Symmetry sectors of the spin-1/2 XXZ model on a sawtooth ring of three triangles

The bonds ⟨ij⟩ are 1–2, 1–3, 1–5, 1–6, 2–3, 3–4, 3–5, 4–5, 5–6. H = Σ J [SᵢˣSⱼˣ + SᵢʸSⱼʸ + Δ SᵢᶻSⱼᶻ], in the sector whose total Sᶻ is N below its maximum. Enclose the lowest eigenvalue E₀, and find its symmetry, for
  (a) N = 3; J = 4; Δ = 0
  (b) N = 3; J = 4; Δ = 2

Bounds are rounded outwards (lower ones down, upper ones up), and the distance from E₀ to the levels of any other sector is rounded down.

(a) Split the 20 states by their signs under the site swap (1 3)(4 6) and ↑ ↔ ↓. In a sector, the amplitudes of a few configurations fix the rest, and each row below gives Hψ at one of them.

Sector (+ +), on ↓↓↓↑↑↑, ↓↓↑↓↑↑, ↓↓↑↑↓↑, ↓↓↑↑↑↓, ↓↑↓↓↑↑, ↓↑↓↑↓↑: [[0, 4, 4, 0, 0, 0], [2, 0, 2, 2, 4, 2], [2, 2, 2, 2, 2, 2], [0, 2, 2, 0, 4, 0], [0, 4, 2, 4, 0, 2], [0, 4, 4, 0, 4, 0]]. Its characteristic polynomial is x⁶ − 2x⁵ − 88x⁴ − 184x³ + 496x² + 448x = x(x − 2)(x² − 6x − 56)(x² + 6x + 4). The factor x² + 6x + 4 first vanishes at −3 − √5 ≈ −5.24 and x² − 6x − 56 first vanishes at 3 − √65 ≈ −5.06. The lowest root is −3 − √5 ≈ −5.2361.

Sector (+ −), on ↓↓↓↑↑↑, ↓↓↑↓↑↑, ↓↓↑↑↓↑, ↓↓↑↑↑↓, ↓↑↓↓↑↑, ↓↑↓↑↓↑: [[0, 4, 4, 0, 0, 0], [2, 0, 2, 2, 0, −2], [2, 2, 2, 2, −2, 2], [0, 2, 2, 0, 0, 0], [0, 0, −2, 0, 0, 2], [0, −4, 4, 0, 4, 0]]. Its polynomial is x⁶ − 2x⁵ − 56x⁴ + 72x³ + 624x² − 576x = x(x − 4)(x + 6)(x³ − 4x² − 24x + 24). At x = −4 − u, x³ − 4x² − 24x + 24 is −(u³ + 16u² + 56u + 8), which has no zero for u ≥ 0. The factor x + 6 vanishes at −6, x vanishes at 0 and x − 4 vanishes at 4. The lowest root is −6.

Sector (− +), on ↓↓↑↓↑↑, ↓↓↑↑↓↑, ↓↓↑↑↑↓, ↓↑↓↓↑↑: [[0, 2, −2, 0], [2, −2, 2, 2], [−2, 2, 0, 0], [0, 2, 0, 0]]. Its polynomial is x⁴ + 2x³ − 16x² + 8x + 16 = (x − 2)²(x² + 6x + 4). The lowest root is −3 − √5 ≈ −5.2361.

Sector (− −), on ↓↓↑↓↑↑, ↓↓↑↑↓↑, ↓↓↑↑↑↓, ↓↑↓↓↑↑: [[0, 2, −2, 4], [2, −2, 2, −2], [−2, 2, 0, −4], [4, −2, −4, 0]]. Its polynomial is x⁴ + 2x³ − 48x² − 120x + 144 = (x + 6)(x³ − 4x² − 24x + 24). At x = −4 − u, x³ − 4x² − 24x + 24 is −(u³ + 16u² + 56u + 8). The lowest root is −6.

So E₀ = −6, in sectors (+ −) and (− −). Every level of the other sectors is at least 0.76 higher. A bound from the fully symmetric sector alone would have been false.

(b) Split the 20 states by their signs under the site swap (1 3)(4 6) and ↑ ↔ ↓.

Sector (+ +), on ↓↓↓↑↑↑, ↓↓↑↓↑↑, ↓↓↑↑↓↑, ↓↓↑↑↑↓, ↓↑↓↓↑↑, ↓↑↓↑↓↑: [[2, 4, 4, 0, 0, 0], [2, −6, 2, 2, 4, 2], [2, 2, −4, 2, 2, 2], [0, 2, 2, 2, 4, 0], [0, 4, 2, 4, −6, 2], [0, 4, 4, 0, 4, −6]]. Its polynomial is x⁶ + 18x⁵ + 8x⁴ − 1192x³ − 4080x² + 9088x + 25344 = (x + 2)(x² + 2x − 72)(x³ + 14x² + 20x − 176). At x = −10.5 − u, x³ + 14x² + 20x − 176 is −(u³ + 17.5u² + 56.75u + 0.125), and at x = −10.4 it has the other sign, 5.376. The factor x² + 2x − 72 first vanishes at −1 − √73 ≈ −9.54 and x + 2 vanishes at −2. So the lowest root lies between −10.5 and −10.4.

Sector (+ −), on ↓↓↓↑↑↑, ↓↓↑↓↑↑, ↓↓↑↑↓↑, ↓↓↑↑↑↓, ↓↑↓↓↑↑, ↓↑↓↑↓↑: [[2, 4, 4, 0, 0, 0], [2, −6, 2, 2, 0, −2], [2, 2, −4, 2, −2, 2], [0, 2, 2, 2, 0, 0], [0, 0, −2, 0, −6, 2], [0, −4, 4, 0, 4, −6]]. Its polynomial is x⁶ + 18x⁵ + 40x⁴ − 552x³ − 1904x² + 1920x + 6912 = (x − 2)(x + 2)(x + 4)(x + 12)(x² + 2x − 36). The factor x² + 2x − 36 first vanishes at −1 − √37 ≈ −7.08. The lowest root is −12.

Sector (− +), on ↓↓↑↓↑↑, ↓↓↑↑↓↑, ↓↓↑↑↑↓, ↓↑↓↓↑↑: [[−6, 2, −2, 0], [2, −8, 2, 2], [−2, 2, 2, 0], [0, 2, 0, −6]]. Its polynomial is x⁴ + 18x³ + 76x² − 96x − 704 = (x + 4)(x³ + 14x² + 20x − 176). At x = −10.5 − u, x³ + 14x² + 20x − 176 is −(u³ + 17.5u² + 56.75u + 0.125), and at x = −10.4 it is 5.376. The factor x + 4 vanishes at −4. So the lowest root lies between −10.5 and −10.4.

Sector (− −), on ↓↓↑↓↑↑, ↓↓↑↑↓↑, ↓↓↑↑↑↓, ↓↑↓↓↑↑: [[−6, 2, −2, 4], [2, −8, 2, −2], [−2, 2, 2, −4], [4, −2, −4, −6]]. Its polynomial is x⁴ + 18x³ + 44x² − 480x − 1728 = (x + 4)(x + 12)(x² + 2x − 36). The factor x² + 2x − 36 first vanishes at −1 − √37 ≈ −7.08. The lowest root is −12.

So E₀ = −12, in sectors (+ −) and (− −). Every level of the other sectors is at least 1.50 higher. A bound from the fully symmetric sector alone would have been false.